12 repelling beads joined by 18 springs

Classical beads a to l move in three dimensions. Each of the springs ab, ag, ak, bc, bj, cd, cl, de, dl, ef, ek, fg, fj, gh, hi, hl, ij, ik has the energy r²/2, and each of the 66 pairs of beads adds 1/r³, r being their distance. Springs can cross. Enclose the lowest energy E₀.

Bounds are rounded outwards (lower ones down, upper ones up), the best c down, and energies in other dimensions up. Unless stated otherwise, gaps come from the printed bounds.

For any w > 0, 1/r³ ≥ m(w) − wr²/2 with m = (5/2)(w/3)^(3/5), and equality at w = 3/r⁵. Giving each pair a weight w leaves Σ m(w) plus a quadratic form in the positions, with the matrix Ω = L − L(w), where L is the springs' graph Laplacian and L(w) that of the weights. So Ω ⪰ 0 proves E₀ ≥ Σ m(w).

Equal weights. The degrees are 3, 3, 3, 3, 3, 3, 3, 3, 3, 3, 3, 3, and det(λ − L) = λ(λ − 1)(λ − 2)²(λ − 4)³(λ − 5)(λ² − 7λ + 9)². Its lowest nonzero root, 1, must cover the eigenvalue 12w of L(w), so w = 0.08333 (rounded down) and E₀ ≥ 19.21.

Paths. There are 18, 33, 15 pairs at graph distances D = 1, 2, 3. Try w = c/D⁵. By Cauchy–Schwarz a pair's r² is at most D times the sum of r² along a shortest path, so it loads each spring there by c/D⁴, shared equally among such paths. The loads, divided by c, are
bc de hl: 1 + 4/16 + (14/3)/81 = 1.3076
ab bj ef ek gh hi: 1 + 4/16 + (8/3)/81 = 1.2829
ag ak fg fj ij ik: 1 + 4/16 + (4/3)/81 = 1.2665
cd cl dl: 1 + 2/16 + (7/3)/81 = 1.1538
Loads up to 1 keep Ω ⪰ 0, so c ≈ 0.7648. The unrounded c gives m ≈ 1.1010, 0.1376, 0.0408 and E₀ ≥ 24.97. Testing Ω directly allows c = 0.8467, for 26.54.

Free weights. E is convex in the Gram matrix of the beads, so its minimum in 11 dimensions is easy to find, and its unrounded distances give the best w, here rounded down.
pairs | D | r | w | m | r in 3D
ab bj ef ek gh hi | 1 | 1.401 | 0.555 | 0.9083 | 1.30–1.63
ag ak fg fj ij ik | 1 | 1.393 | 0.572 | 0.9249 | 1.19–1.96
bc de hl | 1 | 1.404 | 0.549 | 0.9024 | 1.47–1.54
cd cl dl | 1 | 1.315 | 0.763 | 1.0995 | 1.32–1.38
ac cj df dk gl il | 2 | 2.261 | 0.0507 | 0.2161 | 1.60–2.89
ae ah bf bg bi bk eg ei ej fh hj hk | 2 | 2.075 | 0.0779 | 0.2796 | 1.51–2.66
af ai fi gj gk jk | 2 | 1.920 | 0.115 | 0.3533 | 1.36–2.24
aj fk gi | 2 | 1.868 | 0.131 | 0.3820 | 1.44–1.66
bd bl ce ch dh el | 2 | 2.226 | 0.0548 | 0.2264 | 2.26–2.51
ad al cf cg ci ck dg di dj fl jl kl | 3 | 2.544 | 0.0281 | 0.1517 | 1.59–3.21
be bh eh | 3 | 2.270 | 0.0497 | 0.2135 | 2.29–2.74
Ω has the diagonal 0.677, 0.82, 0.602, 0.602, 0.82, 0.677, 0.677, 0.82, 0.677, 0.677, 0.677, 0.602, and exact elimination finds only the positive pivots 0.677, 0.528, 0.267, 0.468, 0.420, 0.009, 0.173, 0.01, 0.008, 0.003, 0.001. So E₀ ≥ 28.74. Weights of 14 digits (0.01 s) give 28.76, and with the best of 150 descents in 3D,
28.76 ≤ E₀ ≤ 31.39.

Relative to the upper bound, the gap is 39% with equal weights, 20% with paths, 15% with the best c and 8.4% with free weights. The relaxed optimum spans 5 dimensions (numerically), with Σx² = 8.44, 4.51, 4.51, 2.62, 2.62 along its principal axes. The trial has Σx² = 11.4, 7.00, 6.28. Of the gap, from unrounded values, 12.0% is the quadratic form Ω, and the tangents lose 88.0%, led by the rows of ae (22.2%), ag (19.6%) and ad (13.4%). The best energies found in 1D (81.99) and in 2D (37.38) obey the same bound.